A particle in a hexomino

· A B ·
C D E F

A to F are unit squares. Bound the lowest eigenvalue λ of the continuum −∇² in the lettered region, with ψ = 0 on its walls. Which shared edges matter most to the lower bound?

Bounds are rounded outwards (lower ones down, upper ones up). Gaps, losses and percentages come from the printed bounds.

Enlarging the region lowers λ, so the enclosing 4×2 box gives λ ≥ π²(1/16 + 1/4) ≥ 3.084. Rounding it into a disc of the same area 6 also lowers it (Faber–Krahn), so λ ≥ 2.4048²π/6 ≥ 3.028. Along a wall-to-wall chord of length ℓ, the kinetic energy is at least π²/ℓ² per unit probability. Summed over the axis-parallel chords through a point, 1/ℓ² is 1/16 + 1/4 = 5/16 in D and E; 1/4 + 1/4 = 1/2 in A and B; 1/16 + 1 = 17/16 in C and F. So λ ≥ 5π²/16 ≥ 3.084.

The inscribed 2×2 rectangle ABDE gives λ ≤ π²/2 ≤ 4.935. A better trial state mixes the normalized ground states of two rectangles, each extended by zero: u₁ on ABDE (2×2, level 4.935) and u₂ on CDEF (4×1, level 10.49). Where they overlap, (∫uᵢuⱼ, ∫∇uᵢ·∇uⱼ) is (0.509, 1.58) for u₁u₂. These are rounded to the safe side, and ψ = 5u₁ + u₂ has ∫ψ² ≥ 31.09 and ∫|∇ψ|² ≤ 149.665, so λ ≤ 4.814.

Hersch's method gives each shared edge its own number p, and adds p∫ψ² over that edge to the energy on one side and −p∫ψ² on the other, which changes nothing in total. Each square then separates into intervals with these Robin coefficients at their ends (∞ at walls), and λ is at least the lowest square's level. The table gives each interval's two coefficients and its ground state, with rounded constants and coordinates measured within the square, and adds up the exact levels, each rounded down.

square | x ends: ground state | y ends: ground state | level ≥
A | (∞, 0): sin(πx/2) | (−0.3, ∞): sin(1.35(1−y)) | 2.46 + 1.82 = 4.28
B | (0, ∞): cos(πx/2) | (−0.3, ∞): sin(1.35(1−y)) | 2.46 + 1.82 = 4.28
C | (∞, −2.4): sinh(2.36x) | (∞, ∞): sin(πy) | −5.56 + 9.86 = 4.30
D | (2.4, 0): cos(1.13(1−x)) | (∞, 0.3): sin(1.74y) | 1.27 + 3.03 = 4.30
E | (0, 2.4): cos(1.13x) | (∞, 0.3): sin(1.74y) | 1.27 + 3.03 = 4.30
F | (−2.4, ∞): sinh(2.36(1−x)) | (∞, ∞): sin(πy) | −5.56 + 9.86 = 4.30

Hence λ ≥ 4.28, set by A and B. Subdividing tightens this. Each row below uses the optimal p on its grid for the lower bound, and Rayleigh–Ritz with piecewise biquadratic functions for the upper one. Graded parts grow as 1:3:5:… from both ends.

parts per side | numbers p | functions | lower | upper | gap/upper | time
1 | 6 | 13 | 4.30 | 4.59 | 6.3% | 7 ms
2 equal | 36 | 73 | 4.38 | 4.53 | 3.3% | 10 ms
4 equal | 168 | 337 | 4.441 | 4.512 | 1.6% | 20 ms
8 equal | 720 | 1441 | 4.474 | 4.507 | 0.73% | 70 ms
8 graded | 720 | 1441 | 4.488 | 4.504 | 0.36% | 70 ms
16 graded | 2976 | 5953 | 4.4986 | 4.5030 | 0.098% | 0.3 s

The certificate's 4.28 closes 84% of the gap between the chords' 3.084 and the upper bound 4.5030.

The undivided squares give 4.304 with optimal p. Here one edge at a time is held at p = 0, a plain Neumann cut, and the others are re-optimized.

edge | size of its best p | λ ≥ | loss
C–D or E–F | 2.40 | 3.869 | 0.435
A–D or B–E | 0.30 | 4.225 | 0.079
A–B or D–E | 0 | 4.304 | <0.001